Barta's bound for the Heisenberg model on an 18-site fragment of the honeycomb lattice

For 18 spins 1/2, H = Σ Sᵢ·Sⱼ over 20 bonds: 1–2, 2–3, 2–4, 3–5, 4–6, 5–7, 6–7, 6–9, 7–10, 8–9, 9–12, 10–11, 10–13, 12–13, 12–14, 13–15, 14–16, 15–17, 16–17, 16–18. Bound the lowest energy E with total Sᶻ = 1, and the step from E to the lowest energy with Sᶻ = 2.

Bounds are rounded outwards (lower ones down, upper ones up) unless marked “about”. Errors and the step's range come from the printed bounds.

Rotating the sublattice {2,5,6,8,10,12,15,16} by π about z (Marshall) makes every exchange element −1/2, so E ≥ min Hψ/ψ for any ψ > 0 on the 43,758 configurations with 8 spins down. By Lieb–Mattis the ground state has spin (10 − 8)/2 = 1, so E is its energy. If a counts antiparallel bonds, ψ = 1 has Hψ/ψ = 5 − a. As a is at most 20 and averages 20×2×8×10/(18×17) = 1600/153, −15 ≤ E ≤ −5.457.

Take ψ = tᵃ with t = 1.35. Exchanging an antiparallel bond's spins adds −½t^(the change in a) to the diagonal energy. The worst configuration at each a:
a | configurations | down spins of the worst | Hψ/ψ
20 | 1 | {2,5,6,8,10,12,15,16} | −5 − ½(6t⁻² + 8t⁻³ + 6t⁻⁴) ≥ −9.176
18 | 16 | {2,5,6,9,10,12,15,16} | −4 − ½(t² + 2t⁻¹ + 7t⁻² + 6t⁻³ + 2t⁻⁴) ≥ −9.093
17 | 82 | {2,4,5,8,10,12,15,16} | −3.5 − ½(t³ + 2 + 2t⁻¹ + 6t⁻² + 4t⁻³ + 2t⁻⁴) ≥ −9.231
16 | 265 | {2,5,6,9,11,12,15,16} | −3 − ½(2t² + 2 + 4t⁻¹ + 4t⁻² + 4t⁻³) ≥ −9.215
15 | 854 | {2,3,6,9,10,14,15,16} | −2.5 − ½(t² + t + 5 + 4t⁻¹ + 4t⁻²) ≥ −9.166
14 | 2176 | {2,4,5,8,10,14,15,16} | −2 − ½(2t³ + t² + 2 + 4t⁻¹ + 5t⁻²) ≥ −9.225
13 | 4170 | {2,4,5,8,10,13,14,16} | −1.5 − ½(t³ + t² + 3t + 5 + 2t⁻¹ + t⁻²) ≥ −9.182
12 | 6254 | {1,3,6,7,9,10,16,17} | −1 − ½(t³ + 3t² + 2t + 4 + t⁻¹ + t⁻²) ≥ −8.959
11 | 7726 | {2,3,4,8,10,13,14,16} | −0.5 − ½(t³ + 4t² + 3t + 3) ≥ −8.901
10 | 7740 | {1,5,6,7,9,12,16,17} | −½(t⁴ + t³ + 5t² + 1 + 2t⁻¹) ≥ −8.688
9 | 6414 | {1,5,7,8,10,14,16,17} | 0.5 − ½(t⁴ + t³ + 6t² + 1) ≥ −8.359
8 | 4346 | {1,5,7,8,10,13,15,18} | 1 − ½(2t⁴ + 6t²) ≥ −7.790
7 | 2378 | {2,3,4,10…14} | 1.5 − ½(2t⁴ + 3t³ + 2t²) ≥ −7.335
6 | 1002 | {1,2,4,10…14} | 2 − ½(2t⁴ + 4t³) ≥ −6.243
5 | 270 | {1,2,3,5,8,9,12,14} | 2.5 − ½(2t⁴ + 3t³) ≥ −4.513
4 | 46 | {3,5…11} | 3 − ½(2t⁴ + 2t³) ≥ −2.782
3 | 18 | {2…9} | 3.5 − ½(2t⁴ + t²) ≥ −0.733
So E ≥ −9.231. Raising t worsens the row a = 14, and lowering it a = 17. Numerically, those values of a hold 15% and 14% of the true state's weight.

For comparison, H is the sum of the stars of 1, 2 and 3 bonds around {2,5,6,8,10,12,15,16}, with the minima −(1 + 2)/4, −(2 + 2)/4 and −(3 + 2)/4, so E ≥ −0.75 − 2×1 − 5×1.25 = −9.

The eigenvector certifies −8.09418 ≤ E ≤ −8.09417. Barta's and Rayleigh's bounds, each optimized, with parameters counted after symmetry and errors relative to that upper end:
  tᵃ (1 parameter, 0.1 s): −9.229 (14%) and −7.575 (6.4%)
  a factor per bond and site (21 parameters, 0.5 s): −8.692 (7.4%) and −7.778 (3.9%)
  + pairs at distance 2 (37 parameters, 0.7 s): −8.589 (6.1%) and −7.902 (2.4%)
  + all pairs (82 parameters, 5 s): −8.408 (3.9%) and −8.035 (0.73%)
Rayleigh's best t is about 1.573, and at its unrounded value Barta's bound is about −12.9.

With 7 spins down, such functions give [−7.923, −7.542]. So by them alone the step lies between −7.923 + 8.035 = 0.112 and −7.542 + 8.408 = 0.866. That sector's eigenvector certifies [−7.59239, −7.59238], and the two eigenvectors narrow the difference to [0.50178, 0.5018].